Delsarte–Yudin and Cohn–Woo three-point bounds for 21 particles on the sphere S³ with the Riesz repulsion 1/r⁶

N = 21 classical particles lie on the unit sphere in ℝ⁴, and r is the chord between two. The energy E sums 1/r⁶ over all 210 pairs, and E₀ is its minimum.

Bounds are rounded outwards (lower ones down, upper ones up). The percentages that pairs and triples leave or close come from the printed bounds, and shares of the slack are rounded so that they add up.

With t = x·y = 1 − r²/2, a pair has f(t) = 1/(2 − 2t)³. The zonal polynomials of S³ are P₁ = t, P₂ = (4t² − 1)/3, P₃ = 2t³ − t, P₄ = (16t⁴ − 12t² + 1)/5, P₅ = (16t⁵ − 16t³ + 3t)/3, P₆ = (64t⁶ − 80t⁴ + 24t² − 1)/7, … By the addition theorem, each structure factor S_k = 1 + (2/21) Σ_pairs P_k(t) is a sum of squares. For h = Σ c_k P_k,
E = 220.5 c₀ − 10.5 h(1) + Σ_pairs (f − h) + 10.5 Σ_(k≥1) c_k S_k,
so E₀ ≥ 220.5 c₀ − 10.5 h(1) if h ≤ f and c₁, c₂, … ≥ 0.

Where should h touch f? The uniform moments are ⟨t^j⟩ = 0, 1/4, 0, 1/8, 0, 5/64, … If S₁ to S_m vanished, a particle's 20 partners would have Σ t^j = 21⟨t^j⟩ − 1 = −1, 17/4, −1, 13/8, −1, 41/64, … up to j = m. Rule m, the Gauss or Radau quadrature for these sums, puts w partners at each root t of a polynomial. As f's derivatives are nonnegative, its Hermite interpolant there is an h ≤ f. Each has c_k ≥ 0, and proves E₀ ≥ 10.5 Σ w f. The last column is the rule's own 1 + Σ w P_(m+1)(t), which no real configuration can make negative. All entries are calculated from the unrounded t and w.
m | polynomial | t (w) | f(t) | lower bound | S_(m+1)
1 | 20t + 1 | −1/20 (20) | 0.1080 | 22.6 | −5.6
2 | (t + 1)(76t − 13) | −1 (3.78), 0.171 (16.22) | 0.01563, 0.2194 | 38.0 | −5.4
3 | 64t² + 12t − 13 | −0.554 (9.05), 0.367 (10.95) | 0.03330, 0.4919 | 59.7 | −1.8
4 | (t + 1)(78t² − 2t − 13) | −1 (1.1), −0.396 (9.63), 0.421 (9.27) | 0.01563, 0.04598, 0.6449 | 67.62 | −0.36
5 | 14t³ + 12t² − 3t − 2 | −0.921 (1.61), −0.363 (9.33), 0.427 (9.06) | 0.01762, 0.04938, 0.6651 | 68.40 | 3.9
At m = 6, the rule has a root outside (−1, 1). Rule 5 has S₇ = 1.7, S₈ = −1.0, S₉ = 0.90, S₁₀ = 1.0, S₁₁ = 1.2. Imposing S_k ≥ 0 up to k = 20 gives 68.57.

For an explicit h of degree 5, round the nodes to −0.9, −0.9, −0.4, −0.4, 0.4, 0.4 (doubled where h is tangent). Calculated unrounded and shown to 4 decimals, f's divided differences are
order 0: 0.0182, 0.0182, 0.0456, 0.0456, 0.5787, 0.5787
order 1: 0.0288, 0.0547, 0.0976, 0.6664, 2.8935
order 2: 0.0518, 0.0859, 0.711, 2.7839
order 3: 0.0683, 0.4809, 2.591
order 4: 0.3174, 1.6232
order 5: 1.0045
h = 0.0182 + 0.0288(t + 0.9) + 0.0518(t + 0.9)² + 0.0683(t + 0.9)²(t + 0.4) + 0.3174(t + 0.9)²(t + 0.4)² + 1.0045(t + 0.9)²(t + 0.4)²(t − 0.4)
= 0.0972 + 0.2776t + 0.9387t² + 2.2696t³ + 2.5273t⁴ + 1.0045t⁵
= 0.6478 + 1.7263 P₁ + 2.1256 P₂ + 1.637 P₃ + 0.7898 P₄ + 0.1883 P₅.
Here f − h = (t + 0.9)²(t + 0.4)²(t − 0.4)² f⁽⁶⁾(ξ)/720 ≥ 0, h(1) = 7.115 and E₀ ≥ 68.1.

Could real particles follow rule 5? Call its shells A, B, C. The polynomials ℓ_a = Σ ℓ_ak P_k that are 1 on shell a and 0 on the others are 0.1261 − 0.0854 P₁ + 0.9957 P₂, 0.3255 − 1.1199 P₁ − 1.6995 P₂, 0.5484 + 1.2053 P₁ + 0.7038 P₂. Sums of their products would be uniform averages, so a pair in shell c, at t, would carry 21 Σ ℓ_ak ℓ_bk P_k(t)/n_k − ℓ_a(1)δ_bc − ℓ_b(1)δ_ac triangles with the other sides a and b, where n_k = 1, 4, 9 counts harmonics. The table uses the unrounded t and ℓ, and takes each triangle on one of its sides.
ab on c | Gram determinant | count
AA on A | −3.112 | 0.073
AB on A | −1.446 | −0.26
AC on A | −0.155 | 0.798
BB on A | −0.355 | 1.54
BC on A | 0.122 | 8.05
CC on A | −0.55 | 0.212
BB on B | 0.509 | 3.76
BC on B | 0.667 | 4.303
CC on B | 0.371 | 3.366
CC on C | 0.608 | 4.555
The count is negative for AB on A. The count is positive, although a negative determinant forbids the triangle, for AA on A, AC on A, BB on A and CC on A.

For three distinct particles x, y, z let u = x·y, v = x·z, p = y·z − uv and q = (1 − u²)(1 − v²). The zonal polynomials of the azimuths about x become Q₀ = 1, Q₁ = p, Q₂ = (3p² − q)/2, Q₃ = (5p³ − 3pq)/2, Q₄ = (35p⁴ − 30p²q + 3q²)/8, Q₅ = (63p⁵ − 70p³q + 15pq²)/8, … Averaged over triples, M_k[i, j] = 19⟨u^i v^j Q_k⟩ + ⟨u^(i+j) (1 − u²)^k⟩ is positive semidefinite, by the same addition theorem, and the Gram determinant requires q ≥ p². A semidefinite program adds this up to total degree D, and interval arithmetic verifies its bound.
D | moments | nearest shells t (w) with w > 0.06, uncertified | lower bound | seconds
10 | 66 | …, −0.92 (0.4), −0.44 (7.5), −0.16 (2.5), 0.42 (6.8), 0.47 (2.1) | 69.04 | 0.6
12 | 101 | …, −0.5 (3.9), −0.33 (5.3), 0.02 (1), 0.42 (6.5), 0.48 (2.2) | 69.48 | 0.8
14 | 146 | …, −0.41 (7.3), −0.16 (1.7), 0.21 (0.8), 0.43 (7.7), 0.51 (0.7) | 69.68 | 2.4
16 | 203 | …, −0.44 (6.8), −0.25 (2.3), 0.04 (0.9), 0.37 (2.8), 0.46 (6) | 69.90 | 18

The best of 1000 numerical descents has, numerically, 15 kinds of site, with t from −0.999 to 0.542. Its verified energy gives 69.90 ≤ E₀ ≤ 71.03. Pairs alone leave 3.5% of the upper bound. Triples close 19.1% of that at D = 10, 37.0% at D = 12, 45.1% at D = 14 and 54.1% at D = 16, leaving 1.6%.

At D = 12 the gain over pairs (uncertified) falls to 93% without M₀, 7% without M₁, 59% without M₂, 67% without M₃ and 90% without M₄. It stays above 95% without any one of q ≥ p² and M₅. These tests don't cover the other constraints. At D = 16, S₁ to S₉ are 0, 0.00055, 0.00013, 0.0041, 0.11, 4.0, 0.54, 0.52, 0.10 in the relaxed optimum (where 0 means under 10⁻⁴) and 0.00045, 7.7×10⁻⁵, 0.0056, 0.0041, 0.23, 3.9, 0.46, 0.66, 0.20 in the trial. On the trial, the certificate's slack comes from penalized triangles (33%), M₄ (23%), M₂ (12%), M₁ (11%), M₆ (6%) and smaller terms (15%). No pair's slack can exceed the gap, so interval bounds on it show that a ground state has every r ≥ 0.62.